The equation of state of the ionic Hubbard model on the dimerized chain

Spin-½ electrons move on an infinite one-dimensional lattice with sites A and B in each cell. Each cell's bonds, with the far end's cell offset in brackets, are of two types:
  α (strong): A–B, with t = 1
  β (weak): B–A(1), with t = 0.7
Each site has two bonds.

  H = −Σ_bonds t T_ij + Σ_sites [U d_i + ε n_i],

with T_ij = Σ_σ (c†_iσ c_jσ + h.c.), n_i = n_i↑ + n_i↓ and d_i = n_i↑ n_i↓. Here U = 6; ε = 2 on A; ε = −2 on B. Let e(n) be the ground-state energy per site at n electrons per site. What do bounds on it prove about the chemical potential, the charge gap at n = 1/2 and phase separation?

Bounds are rounded outwards (lower ones down, upper ones up), and the lines' intercepts down. Percentages come from the printed numbers.

Lower bounds come from Anderson's argument. In a symmetry-averaged state equivalent terms have equal means, so one cell of H − μ Σ n_i has the same mean as any cluster operator h with the same total coefficient for each type of term. That mean is at least the lowest level of h over all particle numbers. The coefficients are optimized on the sites A0 B0 A1 B1, and then on A0 B0 A1 B1 A2 B2 A3, there with T_ij and S_i·S_j allowed on further pairs (S_i the spin at i), in 3 s a point. Sites are named by position, so B1 is site B of cell 1. Upper bounds are from matrix-product states of bond dimension up to 56. The gap between the two is given relative to the energy that the upper bound gains over uncorrelated sites, filled at random so as to minimize just the on-site terms.

At n = 1/2, with sites numbered from 1 as listed, the coefficients on four sites, at μ = −0.9, round to
  h = −0.35 T_12 − 0.65 T_34 − 0.7 T_23 + 0.87 d_1 + 5.13 d_3 + 5.11 d_2 + 0.89 d_4 + 0.18 n_1 + 2.72 n_3 − 1.06 n_2 − 0.04 n_4.
With 0, 1, 2, … electrons the lowest levels are about 0.00, −1.28, −1.486, −1.36, −0.75, 0.42, 2.96, 7.57, 15.60. The proved minimum gives e ≥ [−1.4863 − 0.9]/2 ≥ −1.1932.

The table's other lower bounds, including all those on 7 sites, come from separate certificates that are not shown. Unless stated otherwise, what follows uses the better lower bound in each row. Each certificate holds at every density, as a line of slope μ below e(n).
n | lower bound, 4 sites | lower bound, 7 sites | upper bound | uncorrelated sites | gap | the better bound's line
1/4 | −0.6563 | −0.6388 | −0.6329 | −0.5000 | 4.4% | −0.0398 − 2.396n
1/2 | −1.1932 | −1.1779 | −1.1764 | −1.0000 | 0.85% | −0.8599 − 0.636n
3/4 | −1.0021 | −0.9612 | −0.9443 | −0.5000 | 3.8% | −1.9047 + 1.258n
1 | −0.5519 | −0.5031 | −0.4995 | 0 | 0.72% | −3.3951 + 2.892n
5/4 | 0.4979 | 0.5399 | 0.5557 | 1.0000 | 3.6% | −5.3651 + 4.724n
3/2 | 1.8068 | 1.8224 | 1.8236 | 2.0000 | 0.68% | −8.3716 + 6.796n
7/4 | 3.8437 | 3.8612 | 3.8671 | 4.0000 | 4.4% | −10.9001 + 8.435n
Exactly, e(0) = 0 and e(2) = 6.

Since e is convex, its slopes on either side of n lie between those of any chords to a lower and a higher density. The best chords give:
  n = 1/4: μ ≥ (−0.6388 − 0)/0.25 ≥ −2.56 and μ ≤ (−1.1764 + 0.6388)/0.25 ≤ −2.15
  n = 1/2: μ ≥ (−1.1779 + 0.6329)/0.25 ≥ −2.18 and μ ≤ (−0.9443 + 1.1779)/0.25 ≤ 0.94
  n = 3/4: μ ≥ (−0.9612 + 1.1764)/0.25 ≥ 0.86 and μ ≤ (−0.4995 + 0.9612)/0.25 ≤ 1.85
  n = 1: μ ≥ (−0.5031 + 0.9443)/0.25 ≥ 1.76 and μ ≤ (0.5557 + 0.5031)/0.25 ≤ 4.24
  n = 5/4: μ ≥ (0.5399 + 0.4995)/0.25 ≥ 4.15 and μ ≤ (1.8236 − 0.5399)/0.25 ≤ 5.14
  n = 3/2: μ ≥ (1.8224 − 0.5557)/0.25 ≥ 5.06 and μ ≤ (3.8671 − 1.8224)/0.25 ≤ 8.18
  n = 7/4: μ ≥ (3.8612 − 1.8236)/0.25 ≥ 8.15 and μ ≤ (6 − 3.8612)/0.25 ≤ 8.56
The charge gap at n = 1/2, the jump of the slope, is at most 0.94 + 2.18 = 3.12. Chords cannot show that it is positive.

If two densities coexist, e is linear between them. That rules out these pairs, and any that enclose them:
  0 and 1/2: mixed with weights 1/2 and 1/2, they have energy at least −0.5890, but e(1/4) ≤ −0.6329;
  1/4 and 3/4: mixed with weights 1/2 and 1/2, they have energy at least −0.8000, but e(1/2) ≤ −1.1764;
  1/2 and 1: mixed with weights 1/2 and 1/2, they have energy at least −0.8405, but e(3/4) ≤ −0.9443;
  3/4 and 5/4: mixed with weights 1/2 and 1/2, they have energy at least −0.2107, but e(1) ≤ −0.4995;
  1 and 3/2: mixed with weights 1/2 and 1/2, they have energy at least 0.6596, but e(5/4) ≤ 0.5557;
  5/4 and 7/4: mixed with weights 1/2 and 1/2, they have energy at least 2.2005, but e(3/2) ≤ 1.8236;
  3/2 and 2: mixed with weights 1/2 and 1/2, they have energy at least 3.9112, but e(7/4) ≤ 3.8671.

At a given μ the density minimizes e − μn. A line a + sn and a trial value Φ of e − μn then require a + (s − μ)n ≤ Φ.
  At μ = 0 the state with n = 1/2 reaches −1.1764, so n ≥ (−1.1764 + 0.8599)/(−0.636) ≥ 0.49 and n ≤ (−1.1764 + 1.9047)/1.258 ≤ 0.58.
  At μ = 2 the state with n = 1 reaches −2.4995, so n ≥ (−2.4995 + 1.9047)/(1.258 − 2) ≥ 0.80 and n ≤ (−2.4995 + 3.3951)/(2.892 − 2) ≤ 1.01.
  At μ = 4 the state with n = 1 reaches −4.4995, so n ≥ (−4.4995 + 3.3951)/(2.892 − 4) ≥ 0.99 and n ≤ (−4.4995 + 5.3651)/(4.724 − 4) ≤ 1.20.
  At μ = 6.5 the state with n = 3/2 reaches −7.9264, so n ≥ (−7.9264 + 5.3651)/(4.724 − 6.5) ≥ 1.44 and n ≤ (−7.9264 + 8.3716)/(6.796 − 6.5) ≤ 1.51.